Handy–Bessis bounds for the well x⁶ + 10x⁴ + 0.5x

A particle on the whole line has H = ½p² + V, with V = x⁶ + 10x⁴ + 0.5x and ħ = m = 1. Bound the lowest level, E₀.

Bounds, including derived ones, are rounded outwards (lower ones down, upper ones up). Widths come from the printed numbers.

The lowest state has no node, so μₜ = ∫xᵗψ dx are the moments of a positive measure. For a test function h, (H − E)h = R with
  R = −0.5h″ + (x⁶ + 10x⁴ + 0.5x − E)h.
At E = E₀, ∫Rψ dx = 0. Taking h = xᵗ gives
  μₜ₊₆ + 10μₜ₊₄ + 0.5μₜ₊₁ − Eμₜ − 0.5t(t − 1)μₜ₋₂ = 0
With μ₀ = 1, in terms of E, μ₁, μ₂, μ₃, μ₄ and μ₅,
  μ₆ = E − 0.5μ₁ − 10μ₄
  μ₇ = Eμ₁ − 0.5μ₂ − 10μ₅
  μ₈ = 1 − 10E + 5μ₁ + Eμ₂ − 0.5μ₃ + 100μ₄
  μ₉ = 3μ₁ − 10Eμ₁ + 5μ₂ + Eμ₃ − 0.5μ₄ + 100μ₅

Their Hankel matrix must be positive. For instance,
  μ₄μ₆ − μ₅² = Eμ₄ − 0.5μ₁μ₄ − 10μ₄² − μ₅² ≥ 0
Where that fails, some h has R > 0, which the integral above forbids at E₀. At E = 1.1,
  h = x⁴ + 0.3x³ − 2.5x² − 0.3x + 2
  h″ = 12x² + 1.8x − 5
  R = x¹⁰ + 0.3x⁹ + 7.5x⁸ + 2.7x⁷ − 23x⁶ − 2.5x⁵ + 19.05x⁴ − 1.58x³ − 3.4x² + 0.43x + 0.3
R is positive, with minimum 0.049 at x ≈ −0.317. As h > 0 too, the local energy E + R/h exceeds E, and E₀ > 1.1 (Barta).
At E = 1.7,
  h = x⁶ − 5x⁴ − 0.2x³ + 9x² + 0.2x − 5.4
  h″ = 30x⁴ − 60x² − 1.2x + 18
  R = x¹² + 5x¹⁰ − 0.2x⁹ − 41x⁸ − 1.3x⁷ + 82.9x⁶ − 0.5x⁵ − 60.6x⁴ + 4.84x³ + 14.8x² − 2.44x + 0.18
R is positive, with minimum 0.079 at x ≈ 0.0837. Here h changes sign at x ≈ −1.10 and 1.15. Kept only where h < 0, so that hR < 0, the test function is a trial state of energy below E, so E₀ < 1.7.
The table has the best bounds found as more moments are used, each with an exactly checked h. Diagonalization guides the search for E. The interval's width is relative to the first excitation energy, E₁ − E₀ ≈ 3.81.

moments up to | matrix size | E₀ | width | seconds
x⁶ | 4 | ≥ −0.1 | — | 0.01
x⁸ | 5 | ≥ −0.1 | — | 0.02
x¹⁰ | 6 | ≥ 1.19 | — | 0.02
x¹² | 7 | [1.24, 1.64] | 0.10 | 0.03
x¹⁴ | 8 | [1.27, 1.58] | 0.081 | 0.04
x¹⁶ | 9 | [1.420, 1.58] | 0.042 | 0.06
x²⁰ | 11 | [1.4531, 1.4610] | 0.0021 | 0.1
x²⁴ | 13 | [1.4543, 1.4566] | 6.0×10⁻⁴ | 0.1
x²⁸ | 15 | [1.45594, 1.456054] | 3.0×10⁻⁵ | 0.2
x³² | 17 | [1.456009, 1.456035] | 6.8×10⁻⁶ | 0.2
x⁴⁰ | 21 | [1.45601484, 1.45601513] | 7.6×10⁻⁸ | 0.4

Any positive factor may multiply both the measure and the test function, which changes the recursion. With moments up to x¹², and factors scaled to the diagonalized state's size:

factor | E₀ | width
exp(−0.8x²) | [1.36, 1.76] | 0.10
exp(−2x²) | [1.39, 1.491] | 0.027
exp(−5x²) | [0.8, 1.83] | 0.27
exp(−x⁴) | ≤ 3.1 | —
exp(−3x⁴) | ≤ 1.83 | —
exp(−7x⁴) | ≤ 2.2 | —

With the factor exp(−2x²),
  R = −0.5h″ + 4xh′ + (x⁶ + 10x⁴ − 8x² + 0.5x + 2 − E)h
  μₜ₊₆ + 10μₜ₊₄ − 8μₜ₊₂ + 0.5μₜ₊₁ + [2(2t + 1) − E]μₜ − 0.5t(t − 1)μₜ₋₂ = 0
At E = 1.37,
  h = x⁶ − 4x⁴ − 0.3x³ + 3.6x² − x + 5.8
  h′ = 6x⁵ − 16x³ − 0.9x² + 7.2x − 1
  h″ = 30x⁴ − 48x² − 1.8x + 7.2
  R = x¹² + 6x¹⁰ − 0.3x⁹ − 44.4x⁸ − 3.5x⁷ + 98.43x⁶ − 9.6x⁵ − 52.47x⁴ + 6.011x³ + 8.168x² − 0.83x + 0.054
R is positive, with minimum 0.027 at x ≈ 0.617. Also h > 0, so E₀ > 1.37.
At E = 1.52,
  h = x⁴ − 0.7x² + 0.18x − 1.4
  h′ = 4x³ − 1.4x + 0.18
  h″ = 12x² − 1.4
  R = x¹⁰ + 9.3x⁸ + 0.18x⁷ − 16.4x⁶ + 2.3x⁵ + 8.08x⁴ − 1.79x³ − 0.646x² + 0.1064x + 0.028
R is positive, with minimum 0.0058 at x ≈ −0.182. Here h changes sign at x ≈ −1.29 and 1.22, so E₀ < 1.52.

moments up to | E₀ with this factor | width | seconds
x⁶ | ≥ 0.1 | — | 0.01
x⁸ | [1.14, 2.5] | 0.36 | 0.02
x¹⁰ | [1.14, 1.503] | 0.095 | 0.02
x¹² | [1.39, 1.491] | 0.027 | 0.03
x¹⁴ | [1.450, 1.491] | 0.011 | 0.05
x¹⁶ | [1.4512, 1.4582] | 0.0018 | 0.06
x²⁰ | [1.45594, 1.4567] | 2.0×10⁻⁴ | 0.09
x²⁴ | [1.455970, 1.456026] | 1.5×10⁻⁵ | 0.1
x²⁸ | [1.4560141, 1.4560170] | 7.6×10⁻⁷ | 0.1
x³² | [1.45601502, 1.45601521] | 5.0×10⁻⁸ | 0.2

Together, these bounds put E₀ in [1.45601502, 1.45601513].

Perturbation theory about the oscillator 8x², whose lowest state is exp(−2x²), multiplies that state by 1 + h₁ + h₂ + …, with
  h₁ = (−192x + 771x² − 1020x⁴ − 64x⁶)/1536
  h₂ = (−455040x + 2818395x² − 1593600x³ + 5247810x⁴ + 3990528x⁵ − 8082960x⁶ + 245760x⁷ + 10448160x⁸ + 1342464x¹⁰ + 40960x¹²)/47185920
Its partial sums, of the terms as rounded, compare with the best bounds on E₀ as follows.

order | energy term | sum | (sum − nearer bound)/(E₁ − E₀)
0 and 1 | 767/512 ≈ 1.4980 | 1.4980 | 0.011
2 | ≈ −0.0597 | 1.4383 | −0.0046
3 | ≈ 0.0546 | 1.4929 | 0.0097
4 | ≈ −0.1319 | 1.3610 | −0.025
5 | ≈ 0.4136 | 1.7746 | 0.084
6 | ≈ −1.6551 | 0.1195 | −0.35

Let E* be the lowest level for V = x⁶ + 10x⁴ + 0.25x. With test functions exp(−2x²) h,
  R = −0.5h″ + 4xh′ + (x⁶ + 10x⁴ − 8x² + 0.25x + 2 − E)h
  μₜ₊₆ + 10μₜ₊₄ − 8μₜ₊₂ + 0.25μₜ₊₁ + [2(2t + 1) − E]μₜ − 0.5t(t − 1)μₜ₋₂ = 0
  μ₆ = −2 + E − 0.25μ₁ + 8μ₂ − 10μ₄
  μ₇ = −6μ₁ + Eμ₁ − 0.25μ₂ + 8μ₃ − 10μ₅
  μ₈ = 21 − 10E + 2.5μ₁ − 90μ₂ + Eμ₂ − 0.25μ₃ + 108μ₄
At E = 1.38,
  h = x⁶ − 5x⁴ + 5x² − 0.7x + 8.2
  h′ = 6x⁵ − 20x³ + 10x − 0.7
  h″ = 30x⁴ − 60x² + 10
  R = x¹² + 5x¹⁰ − 53x⁸ − 0.45x⁷ + 122.82x⁶ − 8.25x⁵ − 56.1x⁴ + 6.85x³ + 7.325x² − 1.184x + 0.084
R is positive, with minimum 0.037 at x ≈ 0.0796. Also h > 0, so E* > 1.38.
At E = 1.52,
  h = x⁴ − 0.7x² + 0.09x − 1.4
  h′ = 4x³ − 1.4x + 0.09
  h″ = 12x² − 1.4
  R = x¹⁰ + 9.3x⁸ + 0.09x⁷ − 16.4x⁶ + 1.15x⁵ + 8.08x⁴ − 0.895x³ − 0.7135x² + 0.0532x + 0.028
R is positive, with minimum 0.0075 at x ≈ −0.205. Here h changes sign at x ≈ −1.28 and 1.24, so E* < 1.52.
Moments up to x³² put E* in [1.46241381, 1.46241400], and E* − E₀ in [0.00639868, 0.00639898].